Stability against breakup of a biexciton with hole masses 1.25 and 1 and electron mass 1 in a plane

Four point charges move in a continuous plane, with H = Σ pᵢ²/2mᵢ + Σᵢ<ⱼ qᵢqⱼ/rᵢⱼ and ħ = 1. Particles 1 to 4 have charges +1, +1, −1, −1 and masses 1.25, 1, 1, 1. E is the bottom of the spectrum, at zero total momentum, with identical particles symmetric in space. Labels such as 13 name groups of particles. Is there a bound state, and by how much?

All bounds are rounded outwards (lower ones down, upper ones up), with T and the required −V rounded up. Percentages come from the printed numbers and, except the first trial function's, are rounded down.

By the HVZ theorem the continuum starts at the lowest breakup into two fragments. A trial energy proves binding only against lower bounds on those. A fragment with no attraction counts as 0, and a pair with attraction −g/r and ν = 1/mᵢ + 1/mⱼ has −2g²/ν. Triples are bounded below by a verified local energy (Barta) or by their pairs. Upper bounds come from Gaussians or from their own breakups. Rounded outwards:
13, 14: g = 1, ν = 1.8, energy [−1.11112, −1.11111]
23, 24: g = 1, ν = 2, energy −1
123, 124: [−1.20361, −1.19298], at least 7.3% below its pair 13
134: [−1.25356, −1.24265], at least 11% below its pair 13
234: [−1.12963, −1.12158], at least 12% below its pair 23

The breakups, up to symmetry, are:
fragments | their charges | energy
13 + 24 | 0, 0 | [−2.11112, −2.11111]
134 + 2 | −1, +1 | [−1.25356, −1.24265]
123 + 4 | +1, −1 | [−1.20361, −1.19298]
234 + 1 | −1, +1 | [−1.12963, −1.12158]
12 + 34 | +2, −2 | 0
The lowest is 13 + 24.

A first trial function is exp(−Σ aᵢⱼrᵢⱼ²), with a₁₃ = a₁₄ = 0.21, a₂₃ = a₂₄ = 0.16 and the rest zero. Its kinetic energy is Σaν ≈ (2 × 0.21 × 1.8 + 2 × 0.16 × 2) ≈ 1.396. Each ⟨1/r⟩ is √(2π/Ω), where Ω is the pair's resistance in a network of conductances aᵢⱼ: Ω₁₂ = 5.506, Ω₁₃ = Ω₁₄ = 3.732, Ω₂₃ = Ω₂₄ = 4.476, Ω₃₄ = 5.405. The potential energy is 1.068 − 2 × 1.298 − 2 × 1.185 + 1.078 ≈ −2.820. The total, about −1.424, is 33% short of −2.11112.

Sums of such Gaussians, symmetrized and with every aᵢⱼ locally optimized as a random search adds terms, under a growing cap on their widths, give in ball arithmetic the upper bounds U. Margins are relative, and rounded down.
Gaussians | U | margin below −2.11112 | seconds
1 | −1.696 | −19.7% | 0.03
3 | −2.086 | −1.19% | 0.08
8 | −2.255 | 6.81% | 0.2
20 | −2.30317 | 9.09% | 0.7
60 | −2.31423 | 9.62% | 1.9
200 | −2.31510 | 9.66% | 9.7

U first passes −2.11112 with eight Gaussians. The system is bound, by at least 0.203. A separate splitting of H into triples gives E ≥ −2.7273, so the binding energy is at most 0.617.

In the last trial state (⟨1/r⟩ is rounded so as to raise the energy, and ⟨r⟩ is uncertified):
pairs | qᵢqⱼ | ⟨1/r⟩ | ⟨r⟩ | ⟨r⟩ of the pair alone
12 | +1 | 0.90668 | 1.70 | –
13, 14 | −1 | 1.6786 | 1.27 | 0.900
23, 24 | −1 | 1.5428 | 1.34 | 1.00
34 | +1 | 0.90611 | 1.72 | –
Its potential energy is thus V ≤ −4.6300, and its kinetic energy is found to be T ≤ 0.68153/m₁ + 0.55178/m₂ + 0.60906/m₃ + 0.60906/m₄. For other masses the same state, best dilated, gives E ≤ −V²/(4T). That proves binding if it's below each breakup whose fragments don't have opposite charges, since a 1/r tail binds any that do. For example:
change | T | E ≤ | those breakups ≥ | verdict
m₁ × 0.8 | 2.4515 | −2.1861 | −2.0000 (13 + 24) | bound
m₁ × 1.25 | 2.2061 | −2.4292 | −2.2196 (13 + 24) | bound
m₂ × 0.8 | 2.4531 | −2.1846 | −2.0000 (13 + 24) | bound
m₂ × 1.25 | 2.2048 | −2.4307 | −2.2223 (13 + 24) | bound
m₃ × 0.8 | 2.4674 | −2.1720 | −2.0000 (14 + 23) | bound
m₃ × 1.25 | 2.1934 | −2.4433 | −2.2500 (13 + 24) | bound
m₃ and m₄ × 0.8 | 2.6197 | −2.0457 | −1.8645 (13 + 24) | bound
m₃ and m₄ × 1.25 | 2.0715 | −2.5871 | −2.3612 (13 + 24) | bound
At the original masses it's enough that −V ≥ 4.4217 > √(4 × 2.3152 × 2.11112). The repulsions add up to at most 1.813 and can only raise thresholds, so they could all be 11% stronger.